Consistent marginals for the spin-½ XXZ comb

Each cell n ∈ ℤ has spins aₙ and bₙ of length ½ (ħ = 1), and

H = Σₙ [aˣₙaˣₙ₊₁ + aʸₙaʸₙ₊₁ + 1.5 aᶻₙaᶻₙ₊₁ + 2 (aˣₙbˣₙ + aʸₙbʸₙ) + 3 aᶻₙbᶻₙ].

Bound the ground-state energy per cell, e, by requiring a cluster's density matrix to look translation invariant.

Gaps and percentages come from the printed, rounded numbers, unless stated otherwise.

On the consecutive sites b₁, a₂, b₂, a₃, b₃, a₄ (written b₁…a₄), sharing each term equally among its copies gives

K = (1/2) (aˣ₂aˣ₃ + aʸ₂aʸ₃ + aˣ₃aˣ₄ + aʸ₃aʸ₄) + (3/4) (aᶻ₂aᶻ₃ + aᶻ₃aᶻ₄) + aˣ₂bˣ₂ + aʸ₂bʸ₂ + aˣ₃bˣ₃ + aʸ₃bʸ₃ + (3/2) (aᶻ₂bᶻ₂ + aᶻ₃bᶻ₃),

whose translates add up to H. The sectors of K begin at −1.8556 for total Sᶻ = 0 (20 states), −1.8556 for ±1 (15), −0.755 for ±2 (6) and 1.125 for ±3 (1). So e ≥ −1.8556 (bounds are verified and rounded outwards). Averaged over translations, the true state has the same reduced density matrix (marginal) on b₁…a₃ and b₂…a₄, and minimizing ⟨K⟩ under that condition raises the bound to −1.8230. To see what matters, each row below requires one more operator to have the same mean on all its copies in the cluster. Each was picked for its gain and simplicity, from up to 13 tried at that step.

operator | copies' means in the previous optimal density matrix | e ≥ | part of the full gain so far | lost if only this row is dropped (from unrounded values)
aˣₙbˣₙ + aʸₙbʸₙ | −0.485, −0.432 | −1.8335 | 68% | under 0.1%
aᶻₙbᶻₙ | −0.246, −0.239 | −1.8265 | 89% | 0.2%
(bₙ·aₙ₊₂)(aₙ₊₁·bₙ₊₁) | 0.00, 0.10 | −1.8244 | 96% | under 0.1%
bᶻₙaᶻₙ₊₁ | 0.066, 0.057, 0.067 | −1.82381 | 98% | 2%
bˣₙaˣₙ₊₁ + bʸₙaʸₙ₊₁ | 0.044, 0.049, 0.050 | −1.8236 | 98% | 0.9%

The multipliers of these conditions add terms that cancel between translates. Rounded, they give the certificate

K′ = 0.5 (aˣ₂aˣ₃ + aʸ₂aʸ₃) + 0.5 (aˣ₃aˣ₄ + aʸ₃aʸ₄) + 0.75 aᶻ₂aᶻ₃ + 0.75 aᶻ₃aᶻ₄ + 1.3 (aˣ₂bˣ₂ + aʸ₂bʸ₂) + 0.7 (aˣ₃bˣ₃ + aʸ₃bʸ₃) + 0.1 aᶻ₂bᶻ₂ + 2.9 aᶻ₃bᶻ₃ − 0.6 bᶻ₁aᶻ₂ − 0.1 bᶻ₂aᶻ₃ + 0.7 bᶻ₃aᶻ₄ − 0.2 (bˣ₁aˣ₂ + bʸ₁aʸ₂) + 0.2 (bˣ₃aˣ₄ + bʸ₃aʸ₄).

The multiplier of (bₙ·aₙ₊₂)(aₙ₊₁·bₙ₊₁) rounds to zero. The sectors of K′ begin at −1.820 for total Sᶻ = 0, −1.8241 for ±1, −1.280 for ±2 and 1.125 for ±3. So e ≥ −1.8241. The last row's −1.8236 uses the multipliers before rounding, and the full −1.8230 uses all the conditions, in separate certificates.

Matrix-product states of bond dimension χ give e ≤ −1.785 (χ = 2), −1.81573 (χ = 4) and −1.81611 (χ = 8 to 32). The best product state found has −1.12500, so the correlation energy is about 0.69111. The table's three lower bounds impose no condition, equal means for the terms of H, and equal marginals. The gap from the third to −1.81611 is given relative to the correlation energy.

best cluster tried of each length | states | no condition | terms of H | marginals | gap | time
a₁b₁a₂ | 8 | −1.894 | −1.894 | −1.894 | 11% | 0.01 s
a₁…b₂ | 16 | −1.894 | −1.894 | −1.894 | 11% | 0.02 s
a₁…a₃ | 32 | −1.8556 | −1.8262 | −1.8261 | 1.4% | 0.03 s
b₁…a₄ | 64 | −1.8556 | −1.8262 | −1.8230 | 1.0% | 0.04 s
a₁…a₄ | 128 | −1.843 | −1.8188 | −1.8182 | 0.30% | 0.07 s
a₁…b₄ | 256 | −1.841 | −1.8188 | −1.8182 | 0.30% | 0.2 s
b₁…b₅ | 512 | −1.841 | −1.8188 | −1.81658 | 0.068% | 2 s

Hence −1.81658 ≤ e ≤ −1.81611. The lower bound comes from the marginals on b₁…b₅, by a separate certificate that is not printed. On b₁…b₅, operators outside H close 83% of the gap left at −1.8188.

uncertified mean | optimum on 6 spins | on 9 | trial state
aˣₙaˣₙ₊₁ + aʸₙaʸₙ₊₁ | −0.062 | −0.061 | −0.061
aᶻₙaᶻₙ₊₁ | −0.063 | −0.052 | −0.051
aˣₙbˣₙ + aʸₙbʸₙ | −0.468 | −0.473 | −0.474
aᶻₙbᶻₙ | −0.244 | −0.244 | −0.244
(bₙ·aₙ₊₂)(aₙ₊₁·bₙ₊₁) | 0.044 | 0.013 | 0.009
bᶻₙaᶻₙ₊₁ | 0.060 | 0.049 | 0.048
bˣₙaˣₙ₊₁ + bʸₙaʸₙ₊₁ | 0.049 | 0.050 | 0.050

The optimum has entropy 1.00 bits on b₁…a₄ but 1.96 on b₁…a₃, a drop that no translation-invariant state can have. On b₁…b₅ the drop is 0.13 bits.

With coefficient g on O = aᶻₙbᶻₙ, equal marginals within a₁…b₄ and freshly optimized trial states with χ ≤ 16 give:

g | e ≥ | e ≤ | product state | gap | ⟨O⟩ at the optimum | in the trial state
0.75 | −1.2843 | −1.2802 | −0.7500 | 0.77% | −0.225 | −0.228
1.5 | −1.4577 | −1.4548 | −0.7545 | 0.41% | −0.236 | −0.237
3 | −1.8182 | −1.81611 | −1.12500 | 0.30% | −0.243 | −0.244
4.5 | −2.1857 | −2.1838 | −1.5000 | 0.28% | −0.246 | −0.246
6 | −2.5561 | −2.5543 | −1.8750 | 0.26% | −0.248 | −0.248